15 electrons in a two-dimensional parabolic dot

N = 15 electrons have H = Σ½(pᵢ² + rᵢ²) + ΣV(rᵢⱼ) on ℝ², in oscillator units, with V = 1/r for each of 105 pair distances r. The ratio of the oscillator length to the effective Bohr radius is thus 1. E is the ground-state energy.

Bounds are rounded outwards (lower ones down, upper ones up), and the constants in the Onsager bound in the safe direction. Gaps come from the printed numbers.

Filling shells gives 2 × 1 + 4 × 2 + 6 × 3 + 3 × 4 = 40 for V = 0, of which 39 is internal. Keeping fractions x of the internal kinetic energy and y of the trap leaves 39√(xy).

Tangent: convexity in r² gives 1/r ≥ 3/(2 × 2.95) − r²/(2 × 2.95³). Over 105 pairs that uses 15 × 1/2.95³ = 0.58429 of the trap, so E ≥ 1 + 39√0.41571 + 157.5/2.95, at least 79.53.

Pairs: give them 0.2 of the kinetic energy and 0.69 of the trap, as 0.4p²/15 + 0.69r²/30 + 1/r each. Its levels are certified to be at least 0.5801 if even and 0.5837 if odd, and the Young diagram [2⁷,1] allows the most even pairs, (105 − 42)/2 = 31.5. So E ≥ 1 + 39√(0.8 × 0.31) + 31.5 × 0.5801 + 73.5 × 0.5837 ≥ 81.59. Giving them everything, as Hall and Post do, yields 78.56.

Onsager: centre a countercharge 15 on the centre of mass, ρ = 0, with surface density ∝ √(3.9² − ρ²). In the plane its potential is at least 11.25π(1 − ρ²/30.42)/3.9, and its self-energy is 67.5π/3.9. Spreading each electron on a sphere of radius 3.9/√45 costs at most √45/3.9. As field energy is positive, ΣV + 0.59582 × ½Σρᵢ² ≥ 1 × (81.560 − 25.801) up to rounding, so E ≥ 1 + 39√0.40418 + 55.759, at least 81.55.

From above, average the C(8, 3) determinants of least quanta at internal frequency Ω. By relative quanta q, with 1/r in units of √(πΩ/2):
q | pairs | ⟨1/r⟩ | product
0 | 885/64 | 1 | 13.828
1 | 2475/56 | 1/2 | 22.098
2 | 5595/448 | 1/2 | 6.244
3 | 1395/56 | 3/8 | 9.342
4 | 2025/448 | 3/8 | 1.695
5 | 135/28 | 5/16 | 1.507
6 | 15/64 | 5/16 | 0.073
The sum is 54.787, so the energy is 1 + 19.5(Ω + 1/Ω) + 68.665√Ω, and Ω = 0.54 gives E ≤ 98.10.

Relative to the shift 98.10 − 40, the gaps are 32% for the tangent, 28% for pairs and 28% for Onsager, so 81.59 ≤ E ≤ 98.10.

For other N:
N | free | tangent point | tangent bound | radius | Onsager | Ω | upper
7 | 13 | 2.4 | 22.55 | 3.3 | 21.09 | 0.6 | 27.16
14 | 36 | 2.9 | 70.91 | 3.8 | 72.14 | 0.55 | 87.30
16 | 44 | 3 | 88.44 | 3.95 | 91.35 | 0.54 | 109.32
30 | 110 | 3.6 | 247.37 | 4.65 | 272.81 | 0.48 | 312.21